Lattice gas on the spinel cation lattice, with a hard core, V₃ and ε_A

The infinite spinel cation lattice has sites (1,1,−3), (3,−1,−1) of type A and (0,0,0), (2,2,0), (2,0,2), (0,2,2) of type B, repeated with periods (4,4,0), (4,0,4) and (0,4,4), with metric R² = x² + y² + z². Each site has an occupation n = 0 or 1, and H = Σ V nᵢnⱼ, counting each pair once, with couplings labelled by symmetry class. No two particles may form a pair of class 1 or 2. A particle also costs ε_A on type A.

class | R² | example | pairs per site
1 | 8 | (0,0,0) to (2,2,0), B–B | 2
2 | 11 | (−3,1,1) to (0,0,0), A–B | 4
3 | 12 | (−1,3,−1) to (−3,1,1), A–A | 2/3

Bound the least energy per site E₀ at each density θ from 0 to close packing, for (V₃, ε_A) = (20, 9).

With spatial averages θ = ⟨n⟩ and P = ⟨nᵢnⱼ⟩, the energy per site is E = (2/3)V₃P₃ + (1/3)ε_A θ_A. An inequality that holds in every state of a small cluster can be averaged over all the cluster's symmetry images. That makes it a linear constraint on these moments in any configuration, periodic or not. Below, a, b, c, … are the values on a cluster's sites, in order, and brackets give the classes of their pairs. Coexisting domains of two structures attain the chord between their points (θ, E). Kanamori's method proves a chord to be E₀ by writing E minus the chord as a sum of nonnegative terms. Overall θ = (θ_A + 2θ_B)/3.

For (20, 9), E = 3θ_A + (40/3)P₃. A search of periodic cells suggests these structures, with moments (θ_A, θ_B, P₃):
I: the empty lattice; (0, 0, 0); θ = 0, E = 0
II: particles only where x + y + z ≡ 0 mod 8 (6-site cell, space group R-3m); (0, 1/4, 0); θ = 1/6, E = 0
III: particles only at (−2,0,−2), (3,−1,−1), (2,−6,0), (8,0,0), (4,4,0), (0,8,0), (0,2,2), (4,0,4), with periods (8,−4,4), (4,8,−4), (−4,4,8) (42-site cell, space group R3); (1/14, 1/4, 0); θ = 4/21, E = 3/14
IV: particles only at (1,1,−3), (6,0,−2), (−2,−2,0), (4,4,0), (−2,6,0), (4,−2,2), (0,2,2), (−5,3,3), (−2,0,6), with periods (8,−4,4), (4,8,−4), (−4,4,8) (42-site cell, space group R-3); (1/7, 1/4, 1/28); θ = 3/14, E = 19/21
V: particles on type A and vacancies on type B; (1, 0, 1); θ = 1/3, E = 49/3

Chord I–II is exact, as E = 3θ_A + (40/3)P₃ ≥ 0.
On the regular tetrahedron a (0,0,0), b (2,2,0), c (2,0,2), d (0,2,2) [types BBBB; all pairs excluded], only one particle fits, so L₁ = 1 − 4θ_B ≥ 0.
Chord II–III is exact, as E − (9θ − 3/2) = (3/2)L₁ + (40/3)P₃ ≥ 0.
On the 17-site cluster a (1,1,−3), b (0,−2,−2), c (−2,0,−2), d (4,2,−2), e (2,4,−2), f (3,−1,−1), g (−1,3,−1), k (0,0,0), l (2,2,0), m (1,−3,1), o (−3,1,1), p (5,1,1), r (1,5,1), s (2,0,2), t (0,2,2), u (−1,−1,3), v (3,3,3) [types ABBBBAABBAAAABBAA], add these lines, whose means follow the arrows:
  −a − 2(f + g) → −5θ_A
  −2(s + t) − 3(k + l) → −10θ_B
  2(fm + fp + go + gr) + af + ag → 10P₃
  kp + kr + lm + lo − (bu + cu + dv + ev) → 0, in a further class 5, with R² = 27
  ft + gs + kv + lu − (bo + cm + dr + ep) → 0, in a further class 5′, with R² = 27
  fg + mp + or + uv − 2(mo + pr) → 0, in a further class 6, with R² = 32
Over 994 allowed states the least sum is −3, so L₂ = 3 − 5θ_A − 10θ_B + 10P₃ ≥ 0.
Chord III–IV is not proved: E − (29θ − 11/2) = (3/2)L₁ + (4/3)L₂ ≥ 0 falls 4/21 short.
On a (1,1,−3), b (0,−2,−2), c (−2,0,−2), d (3,−1,−1), e (−1,3,−1), f (−2,−2,0), g (0,0,0), k (2,2,0), l (1,−3,1), m (−3,1,1), o (5,1,1), p (2,0,2), r (0,2,2), s (−1,−1,3) [types ABBAABBBAAABBA], add:
  4d + 2e − 3o → 3θ_A
  −2(b + c + f) − 4(k + p + r) − 6g → −24θ_B
  −3(ad + dl + do) → −9P₃
  3(go + or) − (cd + df) − 2(be + ef) → 0, in class 5
  3(ao + lo) − (de + es) − 2(am + lm) → 0, in class 6
Over 246 allowed states the least sum is −6, so L₃ = 2 + θ_A − 8θ_B − 3P₃ ≥ 0.
On a (2,−2,−4), b (4,0,−4), c (1,1,−3), d (2,−4,−2), e (0,−2,−2), f (6,0,−2), g (4,2,−2), k (3,−1,−1), l (4,−4,0), m (6,−2,0), o (0,0,0), p (2,2,0), r (1,−3,1), s (5,1,1), t (4,−2,2), u (2,0,2) [types BBABBBBABBBBAABB], add:
  −2(c + r + s) − 6k → −12θ_A
  −2(e + g + t) − 4(o + p + u) → −18θ_B
  2(ck + kr + ks) → 6P₃
  ao + bp + do + ep + eu + fp + go + gu + lu + mu + ot + pt − (af + ag + al + bd + be + bm + dm + dt + el + fl + ft + gm) → 0, in a further class 4, with R² = 24
Over 241 allowed states the least sum is −6, so L₄ = 1 − 2θ_A − 3θ_B + P₃ ≥ 0.
On a cluster of 18 sites, optimized weights (not listed), checked on all 924 allowed states, give L₅ = 5 + θ_A − 20θ_B − 4P₃ ≥ 0.
Chord IV–V is not proved: E − ((648/5)θ − 5527/205) = (1624/615)L₃ + (4396/205)L₄ + (29/615)L₅ ≥ 0 falls 58/615 short, at moments (7/41, 10/41, 3/41) for which no structure was found.
Also 1/3 − θ = (1/57)L₃ + (10/57)L₄ + (7/57)(1 − P₃), so V is close-packed.

So at chemical potential μ the ground state has θ = 1/6 for 0 < μ < 9. This leaves out the structures next to an unproved chord. A linear program at fixed θ also bounds E₀, starting from the range that the one-site moments leave each term alone (Fréchet's inequalities). The table gives its bound at the θ of II, III, IV and V as larger clusters are admitted, and the worst gap there, relative to |E| = 49/3 of V.

θ | 1/6 | 4/21 | 3/14 | 1/3 | gap
each term alone (Fréchet) | 0 | 0 | 0 | 0 | 100%
plus L on ≤ 4 sites | 0 | 3/14 | 3/7 | 3/2 | 91%
plus L on ≤ 14 sites | 0 | 3/14 | 3/7 | 3/2 | 91%
plus L on ≤ 16 sites | 0 | 3/14 | 19/21 | 49/3 | 0
plus L on ≤ 17 sites | 0 | 3/14 | 19/21 | 49/3 | 0
plus L on ≤ 18 sites | 0 | 3/14 | 19/21 | 49/3 | 0

The searches whose results were kept took 1 s.